Local energies for Rydberg atoms with blockade on a sawtooth ring of four triangles

The bonds ⟨ij⟩ are 1–2, 1–3, 1–7, 1–8, 2–3, 3–4, 3–5, 4–5, 5–6, 5–7, 6–7, 7–8. Each atom is 0 or 1 (excited, at energy δ), and bonded atoms are never both excited. Each allowed flip has amplitude −g. Enclose the lowest eigenvalue E₀ for
  (a) g = 2; δ = 1
  (b) g = 3 on sites 1, 3, 5, 7 and 1 elsewhere; δ = −4 on sites 1, 3, 5, 7 and −1 elsewhere
  (c) g = 2; δ = −1 on sites 1, 3, 5, 7 and 0 elsewhere

Bounds are rounded outwards (lower ones down, upper ones up). Percentages come from the rounded numbers as printed.

(a) No off-diagonal element is positive, so by Perron–Frobenius some ground state is nonnegative and has every symmetry. Up to the site permutations (1 3 5 7)(2 4 6 8) and (1 3)(4 8)(5 7), the amplitudes (with their weights) are ψ₁ on 00000000 (1), ψ₂ on 10000000 (4), ψ₃ on 01000000 (4), ψ₄ on 10010000 (8), ψ₅ on 10001000 (2), ψ₆ on 01010000 (4), ψ₇ on 01000100 (2), ψ₈ on 10010100 (4), ψ₉ on 01010100 (4), ψ₁₀ on 01010101 (1). The weight w counts the configurations that share an amplitude. H is symmetric for the squared norm Σ wψ², and ⟨H⟩ = Σ wψ(Hψ)/Σ wψ². On the amplitudes, H acts as
  (Hψ)₁ = −8ψ₂ − 8ψ₃
  (Hψ)₂ = −2ψ₁ + ψ₂ − 4ψ₄ − 2ψ₅
  (Hψ)₃ = −2ψ₁ + ψ₃ − 4ψ₄ − 4ψ₆ − 2ψ₇
  (Hψ)₄ = −2ψ₂ − 2ψ₃ + 2ψ₄ − 2ψ₈
  (Hψ)₅ = −4ψ₂ + 2ψ₅
  (Hψ)₆ = −4ψ₃ + 2ψ₆ − 2ψ₈ − 4ψ₉
  (Hψ)₇ = −4ψ₃ + 2ψ₇ − 4ψ₉
  (Hψ)₈ = −4ψ₄ − 2ψ₆ + 3ψ₈
  (Hψ)₉ = −4ψ₆ − 2ψ₇ + 3ψ₉ − 2ψ₁₀
  (Hψ)₁₀ = −8ψ₉ + 4ψ₁₀
The row sums are −16, −7, −11, −4, −2, −8, −6, −3, −5, −4, so E₀ ≥ −16 (Gershgorin).

For any positive ψ, the lowest level is a weighted average of the entry-by-entry ratios Hψ/ψ, as the overlap of ψ with that nonnegative ground state shows. So the least ratio is a lower bound (Barta), while ⟨H⟩ is an upper bound. ψ = (5, 2, 3, 2, 1, 2, 2, 1, 2, 2) gives Hψ = (−40, −18, −27, −8, −6, −18, −16, −9, −10, −8), with ratios −8, −9, −9, −4, −6, −9, −8, −9, −5, −4. The least gives E₀ ≥ −9, and ⟨H⟩ = (−200 − 144 − 324 − 128 − 12 − 144 − 64 − 36 − 80 − 16)/(25 + 16 + 36 + 32 + 2 + 16 + 8 + 4 + 16 + 4) = −1148/159 ≤ −7.2201.

ψ = (16, 6, 10, 4, 3, 7, 6, 3, 5, 4) gives Hψ = (−128, −48, −78, −30, −18, −52, −48, −21, −33, −24), with ratios of about −8, −8, −7.8, −7.5, −6, −7.43, −8, −7, −6.6, −6. The least gives E₀ ≥ −8, and ⟨H⟩ = (−2048 − 1152 − 3120 − 960 − 108 − 1456 − 576 − 252 − 660 − 96)/(256 + 144 + 400 + 128 + 18 + 196 + 72 + 36 + 100 + 16) = −5214/683 ≤ −7.6339.

Hence −8 ≤ E₀ ≤ −7.6339, a gap of 4.8% of the trial energy's depth below the best unsymmetrized configuration (at 0). Numerically (uncertified) E₀ ≈ −7.6703, so the lower bound has 90% of the slack.

(b) Now
  (Hψ)₁ = −12ψ₂ − 4ψ₃
  (Hψ)₂ = −3ψ₁ − 4ψ₂ − 2ψ₄ − 3ψ₅
  (Hψ)₃ = −ψ₁ − ψ₃ − 6ψ₄ − 2ψ₆ − ψ₇
  (Hψ)₄ = −ψ₂ − 3ψ₃ − 5ψ₄ − ψ₈
  (Hψ)₅ = −6ψ₂ − 8ψ₅
  (Hψ)₆ = −2ψ₃ − 2ψ₆ − 3ψ₈ − 2ψ₉
  (Hψ)₇ = −2ψ₃ − 2ψ₇ − 2ψ₉
  (Hψ)₈ = −2ψ₄ − 3ψ₆ − 6ψ₈
  (Hψ)₉ = −2ψ₆ − ψ₇ − 3ψ₉ − ψ₁₀
  (Hψ)₁₀ = −4ψ₉ − 4ψ₁₀
The row sums are −16, −12, −11, −10, −14, −9, −6, −11, −7, −8, so E₀ ≥ −16.

ψ = (5, 4, 2, 2, 5, 2, 1, 2, 1, 1) gives Hψ = (−56, −50, −24, −22, −64, −16, −8, −22, −9, −8), with ratios −11.2, −12.5, −12, −11, −12.8, −8, −8, −11, −9, −8. The least gives E₀ ≥ −64/5 = −12.8, and ⟨H⟩ = (−280 − 800 − 192 − 352 − 640 − 128 − 16 − 176 − 36 − 8)/(25 + 64 + 16 + 32 + 50 + 16 + 2 + 16 + 4 + 1) = −1314/113 ≤ −11.6283.

ψ = (15, 14, 4, 4, 20, 2, 1, 3, 1, 1) gives Hψ = (−184, −169, −48, −49, −244, −23, −12, −32, −9, −8), with ratios of about −12.27, −12.07, −12, −12.25, −12.2, −11.5, −12, −10.67, −9, −8. The least gives E₀ ≥ −184/15 ≥ −12.2667, and ⟨H⟩ = (−2760 − 9464 − 768 − 1568 − 9760 − 184 − 24 − 384 − 36 − 8)/(225 + 784 + 64 + 128 + 800 + 16 + 2 + 36 + 4 + 1) = −6239/515 ≤ −12.1145.

Hence −12.2667 ≤ E₀ ≤ −12.1145, a gap of 3.7% of the trial energy's depth below the best unsymmetrized configuration (at −8). Numerically E₀ ≈ −12.1309, so the lower bound has 89% of the slack.

(c) Now
  (Hψ)₁ = −8ψ₂ − 8ψ₃
  (Hψ)₂ = −2ψ₁ − ψ₂ − 4ψ₄ − 2ψ₅
  (Hψ)₃ = −2ψ₁ − 4ψ₄ − 4ψ₆ − 2ψ₇
  (Hψ)₄ = −2ψ₂ − 2ψ₃ − ψ₄ − 2ψ₈
  (Hψ)₅ = −4ψ₂ − 2ψ₅
  (Hψ)₆ = −4ψ₃ − 2ψ₈ − 4ψ₉
  (Hψ)₇ = −4ψ₃ − 4ψ₉
  (Hψ)₈ = −4ψ₄ − 2ψ₆ − ψ₈
  (Hψ)₉ = −4ψ₆ − 2ψ₇ − 2ψ₁₀
  (Hψ)₁₀ = −8ψ₉
The row sums are −16, −9, −12, −7, −6, −10, −8, −7, −8, −8, so E₀ ≥ −16.

ψ = (6, 3, 4, 2, 2, 4, 3, 2, 3, 3) gives Hψ = (−56, −27, −42, −20, −16, −32, −28, −18, −28, −24), with ratios of about −9.33, −9, −10.5, −10, −8, −8, −9.33, −9, −9.33, −8. The least gives E₀ ≥ −21/2 = −10.5, and ⟨H⟩ = (−336 − 324 − 672 − 320 − 64 − 512 − 168 − 144 − 336 − 72)/(36 + 36 + 64 + 32 + 8 + 64 + 18 + 16 + 36 + 9) = −268/29 ≤ −9.2413.

ψ = (17, 8, 12, 6, 5, 9, 8, 5, 7, 6) gives Hψ = (−160, −76, −110, −56, −42, −86, −76, −47, −64, −56), with ratios of about −9.41, −9.5, −9.17, −9.33, −8.4, −9.56, −9.5, −9.4, −9.14, −9.33. The least gives E₀ ≥ −86/9 ≥ −9.5556, and ⟨H⟩ = (−2720 − 2432 − 5280 − 2688 − 420 − 3096 − 1216 − 940 − 1792 − 336)/(289 + 256 + 576 + 288 + 50 + 324 + 128 + 100 + 196 + 36) ≤ −9.3267.

Hence −9.5556 ≤ E₀ ≤ −9.3267, a gap of 3.1% of the trial energy's depth below the best unsymmetrized configuration (at −2). Numerically E₀ ≈ −9.3307, so the lower bound has 98% of the slack.